Two-electron density-matrix bounds for the diazomethane radical cation (H₂CNN⁺), (7e, 7o)

The model geometry is planar C2v, with these bond lengths in Å: C–N1 1.33; N1–N2 1.12; each C–H 1.09. Angles: C–N1–N2 180°, H1–C–N1 117°. H is the Coulomb Hamiltonian of 7 electrons in the 7 natural orbitals of a ²B₁ CASSCF/def2-SVP solution, with 7 inner orbitals (6 a₁, 1 b₂) kept full. This finite model is defined by its integrals in double precision, and its lower bounds say nothing about the continuum.

Orbitals (C2v labels; main atomic weights):
1 (a₁): σ(C–N1); C 2p 33%, N1 2p 32%, N1 2s 30%
2 (b₁): π(N1–N2); N1 2p 59%, N2 2p 34%
3 (b₂): in-plane π(N1–N2); N1 2p 55%, N2 2p 43%
4 (b₁): nonbonding π; C 2p 71%, N2 2p 27%
5 (b₂): in-plane π*(N1–N2); N2 2p 55%, N1 2p 41%
6 (b₁): π*(C–N1, N1–N2); N1 2p 39%, N2 2p 39%
7 (a₁): σ*(C–N1); C 2p 41%, N1 2s 22%, C 2s 20%

The determinant Φ with occupations |2221000⟩ and unpaired spins up lies at −147.4389 hartree. E is H's lowest doublet eigenvalue, in millihartree (mEh) from there, and −E will be called the correlation energy. How closely does each positivity condition bound E, and what does it forbid?

Energy bounds are rounded outwards (lower ones down, upper ones up). The gaps and percentages that follow come from the printed numbers, and are rounded down where marked ≥.

⟨H⟩ is linear in the one- and two-electron density matrices (the moments), so its minimum under conditions that every state obeys is a lower bound, here certified in interval arithmetic. The minimizing moments are called the optimum. With annihilators a, occupations n = a†a and their total N, ⟨B†B⟩ ≥ 0 for any linear combination B of monomials aa (D), a†a† (Q) or a†a (G). For aaa (T1) or a†aa (T2), the three-electron terms cancel in ⟨B†B + BB†⟩ ≥ 0. With S_z = S = 1/2, the sum rules are ⟨X(N↑ − 4)⟩ = ⟨X(N↓ − 3)⟩ = ⟨XS₊⟩ = 0 for X = 1 or a†a. They fix 6 ↑↑, 12 ↑↓ and 3 ↓↓ electron pairs, and 3, 12 and 6 hole pairs. The 503 distinct moments fill blocks of these sizes.
operators | A₁ | A₂ | B₁ | B₂
D, Q, ΔS_z = 0 | 17 | 12 | 12 | 8
D, Q, ΔS_z = ±1 | 5 | 6 | 6 | 4
G, ΔS_z = 0 | 34 | 24 | 24 | 16
G, ΔS_z = ±1 | 17 | 12 | 12 | 8
T1, ΔS_z = ±1/2 | 36 | 36 | 39 | 36
T1, ΔS_z = ±3/2 | 8 | 12 | 7 | 8
T2, ΔS_z = ±1/2 | 122 | 108 | 138 | 122
T2, ΔS_z = ±3/2 | 36 | 36 | 39 | 36

H couples Φ by V = 187 mEh to a function with occupations |2201200⟩ that lies Δ = 963 above it, so those two alone reach about Δ/2 − √(V² + Δ²/4) = −35. Full CI (208 ²B₁ functions) gives a state Ψ with the leading weights |2221000⟩ 0.910, |2201200⟩ 0.020, |2121010⟩ 0.019, |2111110⟩ 0.016, |2021020⟩ 0.011, |0221002⟩ 0.0036 and occupations 1.982, 1.929, 1.929, 1.000, 0.072, 0.071, 0.017. Ψ proves E ≤ −132.132 and is numerically exact, so a lower bound's gap to that is its own slack. Among cheaper upper bounds, CISD (47 functions) gives −124.3, CISDT (123 functions) gives −126.9 and CISDTQ (185 functions) gives −132.026, with excitations counted by orbital occupations.

In the ladder, Pauli caps each spin orbital at one electron. An eigenvalue is the least value of a condition's mean square over B with coefficients of norm 1, and the last column has those below −10⁻⁵ of the next two conditions, at each optimum.
conditions | E ≥ | gap | gap over −E | seconds | eigenvalues
D | −3217 | 3084.868 | 2335% | 0.07 | Q −2.5, G −8.9
D+Pauli | −2019 | 1886.868 | 1428% | 0.07 | Q −1.0, G −4.4
DQ | −563 | 430.868 | 326% | 0.08 | G −0.87, T1 −0.30
DG | −150.39 | 18.258 | 14% | 0.1 | Q −0.037, T1 −0.035
DQG | −144.67 | 12.538 | 9.5% | 0.2 | T1 −0.0079, T2 −0.012
DQG+T1 | −136.73 | 4.598 | 3.5% | 0.3 | T2 −0.0029
DQG+T2 | −133.264 | 1.132 | 0.86% | 2.2 | T1 −0.00005
DQG+T1+T2 | −133.260 | 1.128 | 0.85% | 2.5 | –

D alone lets orbital 1 [σ(C–N1)] hold 3.48 electrons, and Pauli closes 39% of the D gap.

The D+Pauli optimum violates Q, for example on orbital 1 [σ(C–N1)]. For B = a†₁↑a†₁↓, B†B = (1−n₁↑)(1−n₁↓) = 1 − n₁↑ − n₁↓ + n₁↑n₁↓ has the mean 0.005 in Ψ, but −0.993 in that optimum. In all, Q closes 77% of the D+Pauli gap. Imposing this inequality alone gives E ≥ −1668, or 24% of the gain from Q.

The DQ optimum violates G, for example on orbitals 2 [π(N1–N2)], 3 [in-plane π(N1–N2)], 5 [in-plane π*(N1–N2)] and 6 [π*(C–N1, N1–N2)]. Take B₁ = a†₅↓a₃↓, B₂ = a†₃↑a₅↑ and B₃ = a†₂↑a₆↑.
rounded mean of | Ψ | DQ
B₁†B₁ = n₃↓(1−n₅↓) = n₃↓ − n₃↓n₅↓ | 0.962 | 0.793
B₂†B₂ = (1−n₃↑)n₅↑ = n₅↑ − n₃↑n₅↑ | 0.034 | 0.117
B₃†B₃ = (1−n₂↑)n₆↑ = n₆↑ − n₂↑n₆↑ | 0.025 | 0.112
B₁†B₂ = a†₃↓a₅↓a†₃↑a₅↑ = a†₃↑a†₃↓a₅↓a₅↑ | −0.145 | −0.328
B₁†B₃ = a†₃↓a₅↓a†₂↑a₆↑ = −a†₂↑a†₃↓a₆↑a₅↓ | 0.072 | 0.304
B₂†B₃ = a†₅↑a₃↑a†₂↑a₆↑ = −a†₂↑a†₅↑a₆↑a₃↑ | −0.021 | 0.000
For B = B₁ + B₂ − B₃, the last column gives ⟨B†B⟩ = 0.793 + 0.117 + 0.112 − 2×0.328 − 2×0.304 − 2×0.000 = −0.242, against 0.629 in Ψ. In all, G closes 97% of the DQ gap. Imposing this 3×3 block alone gives E ≥ −552, or 2.6% of the gain from G. All of G on these 4 orbitals gives E ≥ −464, or 24% of that gain.

The DG optimum violates Q, for example on orbitals 1 [σ(C–N1)], 3 [in-plane π(N1–N2)] and 5 [in-plane π*(N1–N2)]. Take B₁ = a†₅↑a†₅↓, B₂ = a†₃↑a†₃↓ and B₃ = a†₁↑a†₁↓.
rounded mean of | Ψ | DG
B₁†B₁ = (1−n₅↑)(1−n₅↓) = 1 − n₅↑ − n₅↓ + n₅↑n₅↓ | 0.951 | 0.948
B₂†B₂ = (1−n₃↑)(1−n₃↓) = 1 − n₃↑ − n₃↓ + n₃↑n₃↓ | 0.023 | 0.021
B₃†B₃ = (1−n₁↑)(1−n₁↓) = 1 − n₁↑ − n₁↓ + n₁↑n₁↓ | 0.005 | 0.007
B₁†B₂ = a₅↓a₅↑a†₃↑a†₃↓ = a†₃↑a†₃↓a₅↓a₅↑ | −0.145 | −0.159
B₁†B₃ = a₅↓a₅↑a†₁↑a†₁↓ = a†₁↑a†₁↓a₅↓a₅↑ | −0.016 | −0.079
B₂†B₃ = a₃↓a₃↑a†₁↑a†₁↓ = a†₁↑a†₁↓a₃↓a₃↑ | 0.003 | −0.004
For B = B₁ + 3B₂ + 3B₃, the last column gives ⟨B†B⟩ = 0.948 + 9×0.021 + 9×0.007 − 6×0.159 − 6×0.079 − 18×0.004 = −0.300, against 0.291 in Ψ. In all, Q closes 31% of the DG gap. Imposing this 3×3 block alone gives E ≥ −149.08, or 23% of the gain from Q. All of Q on these 3 orbitals gives E ≥ −148.75, or 29% of that gain.

The DQG optimum violates T1, for example on orbitals 1 [σ(C–N1)], 5 [in-plane π*(N1–N2)] and 7 [σ*(C–N1)]. For B = a₇↓a₅↑a₁↓ (braces are anticommutators), {B†, B} = n₁↓n₅↑n₇↓ + (1−n₁↓)(1−n₅↑)(1−n₇↓) = 1 − n₁↓ − n₅↑ − n₇↓ + n₁↓n₅↑ + n₁↓n₇↓ + n₅↑n₇↓ has the mean 0.002 in Ψ, but −0.002 in that optimum. In all, T1 closes 63% of the DQG gap. Imposing this inequality alone gives E ≥ −144.65, or 0.3% of the gain from T1. All of T1 on these 3 orbitals gives E ≥ −144.52, or 1.9% of that gain.

The DQG optimum violates T2, for example on orbitals 2 [π(N1–N2)], 3 [in-plane π(N1–N2)], 5 [in-plane π*(N1–N2)] and 6 [π*(C–N1, N1–N2)]. Take B₁ = a†₂↓a₃↓a₃↑ and B₂ = a†₆↑a₅↑a₃↑.
rounded mean of | Ψ | DQG
{B₁†, B₁} = (1−n₂↓)n₃↑n₃↓ + n₂↓(1−n₃↑)(1−n₃↓) = n₂↓ − n₂↓n₃↑ − n₂↓n₃↓ + n₃↑n₃↓ | 0.051 | 0.048
{B₂†, B₂} = n₃↑n₅↑(1−n₆↑) + (1−n₃↑)(1−n₅↑)n₆↑ | 0.004 | −0.001
{B₁†, B₂} = [n₃↑ + (1−n₃↑)]a†₃↓a†₆↑a₅↑a₂↓ = a†₃↓a†₆↑a₅↑a₂↓ | 0.011 | 0.013
The last column's −0.001 for B₂ is already impossible, and the cross term makes it worse. For B = B₁ − 3B₂, ⟨B†B + BB†⟩ = 0.048 − 9×0.001 − 6×0.013 = −0.039, against 0.021 in Ψ. In all, T2 closes 91% of the DQG gap. Imposing this 2×2 block alone gives E ≥ −144.52, or 1.3% of the gain from T2. All of T2 on these 4 orbitals gives E ≥ −144.03, or 5.6% of that gain.

The DQG+T1 optimum violates T2, for example on orbitals 1 [σ(C–N1)], 2 [π(N1–N2)], 3 [in-plane π(N1–N2)], 5 [in-plane π*(N1–N2)], 6 [π*(C–N1, N1–N2)] and 7 [σ*(C–N1)]. Take B₁ = a†₂↓a₆↑a₁↑, B₂ = a†₃↓a₅↑a₁↑ and B₃ = a†₁↓a₇↑a₁↑.
rounded mean of | Ψ | DQG+T1
{B₁†, B₁} = n₁↑(1−n₂↓)n₆↑ + (1−n₁↑)n₂↓(1−n₆↑) = n₂↓ − n₁↑n₂↓ + n₁↑n₆↑ − n₂↓n₆↑ | 0.03279 | 0.03308
{B₂†, B₂} = n₁↑(1−n₃↓)n₅↑ + (1−n₁↑)n₃↓(1−n₅↑) | 0.03102 | 0.03186
{B₃†, B₃} = n₁↑(1−n₁↓)n₇↑ + (1−n₁↑)n₁↓(1−n₇↑) | 0.00200 | 0.00192
{B₁†, B₂} = −[n₁↑ + (1−n₁↑)]a†₃↓a†₆↑a₅↑a₂↓ = −a†₃↓a†₆↑a₅↑a₂↓ | −0.01059 | −0.01161
{B₁†, B₃} = −[n₁↑ + (1−n₁↑)]a†₁↓a†₆↑a₇↑a₂↓ = −a†₁↓a†₆↑a₇↑a₂↓ | 0.00608 | 0.00677
{B₂†, B₃} = −[n₁↑ + (1−n₁↑)]a†₁↓a†₅↑a₇↑a₃↓ = −a†₁↓a†₅↑a₇↑a₃↓ | −0.00526 | −0.00657
For B = B₁ − B₂ − 6B₃, the last column gives ⟨B†B + BB†⟩ = 0.03308 + 0.03186 + 36×0.00192 + 2×0.01161 − 12×0.00677 − 12×0.00657 = −0.00280, against 0.02091 in Ψ. In all, T2 closes 75% of the DQG+T1 gap. Imposing this 3×3 block alone gains next to nothing. All of T2 on these 6 orbitals gives E ≥ −136.54, or 5.5% of the gain from T2.

The optima's moments, here and above, are uncertified. In this selection, n with no arrow counts both spins, and S is an orbital's spin.
rounded mean of | Ψ | DQG+T1+T2 | DQG+T1 | DQG | DQ
n₁ | 1.982 | 1.982 | 1.981 | 1.977 | 1.817
n₂ | 1.929 | 1.928 | 1.926 | 1.922 | 1.694
n₃ | 1.929 | 1.927 | 1.923 | 1.919 | 1.677
n₄ | 1.000 | 1.000 | 1.000 | 0.999 | 1.006
n₅ | 0.072 | 0.074 | 0.079 | 0.083 | 0.323
n₆ | 0.071 | 0.073 | 0.074 | 0.077 | 0.300
n₇ | 0.017 | 0.017 | 0.019 | 0.022 | 0.183
a†₅↑a†₅↓a₃↓a₃↑ | −0.145 | −0.146 | −0.147 | −0.152 | −0.328
a†₆↑a†₆↓a₂↓a₂↑ | −0.104 | −0.104 | −0.105 | −0.109 | −0.234
a†₇↑a†₇↓a₁↓a₁↑ | −0.063 | −0.063 | −0.064 | −0.074 | −0.187
S₃·S₅ | −0.014 | −0.014 | −0.016 | −0.015 | 0.022
S₂·S₄ | −0.010 | −0.010 | −0.011 | −0.012 | −0.036

So −133.260 ≤ E ≤ −132.132. CISD provably holds at least 124.3/144.67 ≥ 85.9% of the correlation energy by DQG, and 124.3/133.260 ≥ 93.2% by DQG+T1+T2.